Sum-rule bounds on the polarizability of GaH₂⁻

GaH₂⁻ lies in the yz plane, with z pointing from Ga along the bisector of its two equal bonds. It has Ga–H = 1.73 Å and ∠HGaH = 92°. Ĥ is the Coulomb Hamiltonian of 6 electrons (28 more are frozen) in 6 orbitals: 8a₁² 4b₂² 9a₁² of Hartree–Fock (RHF) in aug-cc-pVDZ, and the 3 virtual combinations spanning their coupled response to an electric field along z. Its rounded integrals define a finite-basis problem, not the continuum one. Energies are in Eh, with totals counted from E(RHF) = −1924.331 Eh. The Fock levels are 8a₁ −0.331 (59% on Ga), 4b₂ −0.168 (68% on H), 9a₁ −0.052 (82% on Ga), v₁ 0.225, v₂ 0.323 and v₃ 0.368. Percentages are uncertified weights of orbitals on sets of like atoms and, below, of vectors in excitations i → a of the RHF determinant (only the largest are listed).

ψ is the lowest of 95 ¹A₁ states (in C₂v). An excited state n, at ω above it, has strength s = |⟨n|Z|ψ⟩|², where Z sums the electrons' coordinates. Bound α_zz = 2Σs/ω in atomic units, from the sums m_k = Σsωᵏ, which are expectation values in ψ, and a sharp floor under ω. Bounds are rounded outwards. Widths are taken from the printed bounds; other table entries, intermediate steps and diagnostics use unrounded values.

Z takes ψ into 94 excited ¹A₁ states, as 69% 9a₁ → v₁ and 22% 4b₂ → v₂. The lowest (94% 9a₁ → v₁) has ω ≥ Δ = 0.124. Both ψ and Δ come from an untimed diagonalization, and are then verified. The sums are m₀ = 10.7429, m₁ = 1.91479, m₂ = 0.434228 and m₃ = 0.126062. Putting every ω at Δ gives Unsöld's α_zz ≤ 2m₀/Δ = 21.486/0.124 ≈ 174. The mean is a₁ = m₁/m₀ = 0.17824, so by convexity α_zz ≥ 21.486/0.17824 ≈ 120. With the variance b₁² = m₂/m₀ − a₁² ≈ 0.008651, the worst case is a 2×2 matrix with elements a₁, b₁ and a* that has one level at Δ. That needs a* = 0.124 + 0.008651/(0.17824 − 0.124) ≈ 0.2835, so α_zz ≤ 21.486/(0.17824 − 0.008651/0.2835) ≈ 146. From m₃ the true element is a₂ ≈ 0.3454, and 21.486/(0.17824 − 0.008651/0.3454) ≈ 140.2 is a lower bound again. In general the sums through m_2k fix k Lanczos steps, and α_zz = 2m₀/(a₁ − b₁²/(a₂ − b₂²/…)). As the derivatives of 1/ω alternate in sign, this is too low when cut off after a_k (Gauss), and too high when closed by the a* that puts a pole at Δ (Radau):
k | a_k | b_k | a* | α_zz ≥ | ≤ | width/middle
1 | 0.1782 | 0.09301 | 0.2835 | 120 | 146 | 20%
2 | 0.3454 | 0.1998 | 0.7689 | 140.2 | 144.5 | 3.0%
3 | 0.9128 | 0.2592 | 0.5905 | 143.65 | 144.25 | 0.42%
4 | 0.9304 | 0.3376 | 0.4593 | 144.00 | 144.16 | 0.11%
5 | 1.005 | 0.4342 | 0.4696 | 144.060 | 144.107 | 0.033%
6 | 1.274 | 0.4730 | 0.4021 | 144.071 | 144.084 | 0.0090%

The 6 steps take 0.6 ms. At k = 2, Gauss puts the rounded strengths 8.96 at 0.137 and 1.78 at 0.387, and Radau 7.83 at 0.124, 2.89 at 0.318 and 0.03 at 0.850. The uncertified spectrum's main lines are 7.88 at 0.125 (94% 9a₁ → v₁), 0.774 at 0.299 (39% 9a₁² → v₁²) and 1.70 at 0.317 (46% 4b₂ → v₂). Radau's pole at Δ gives 87% of its bound, and the real level 88% of α_zz. The upper side has 8.5% of the unrounded slack. The oscillator strengths sum to 2m₁ = 3.83, against 6 active electrons.

For comparison, coupled Hartree–Fock with all electrons and all of aug-cc-pVDZ gives α_zz = 123 (uncertified). At a frequency ν < 0.124, 2/ω becomes 1/(ω − ν) + 1/(ω + ν). At k = 6, the ν² coefficient of α_zz lies in [8270, 8282], and α_zz(ν) in:
ν | k = 1 | k = 2 | k = 6
0.037 | [125, 159] | [150.6, 157.1] | [156.463, 156.496]
0.074 | [145, 218] | [194, 216] | [213.39, 213.67]
0.11 | [194, 625] | [381, 614] | [583, 597]

Changing Ga–H from 1.73 Å, with new orbitals:
Ga–H | Δ | m₀ | a₁ | b₁ | α_zz at k = 1 | at k = 6
1.50 Å | 0.118 | 10.24 | 0.1793 | 0.111 | [114, 146] | [144.340, 144.355]
2.00 Å | 0.139 | 11.14 | 0.1839 | 0.0753 | [121, 138] | [135.221, 135.232]
2.30 Å | 0.151 | 11.65 | 0.1898 | 0.0626 | [122, 134] | [131.073, 131.082]
2.80 Å | 0.138 | 12.70 | 0.1883 | 0.0619 | [134, 150] | [144.776, 144.806]

So α_zz is lower at 2.30 Å than at any other value shown.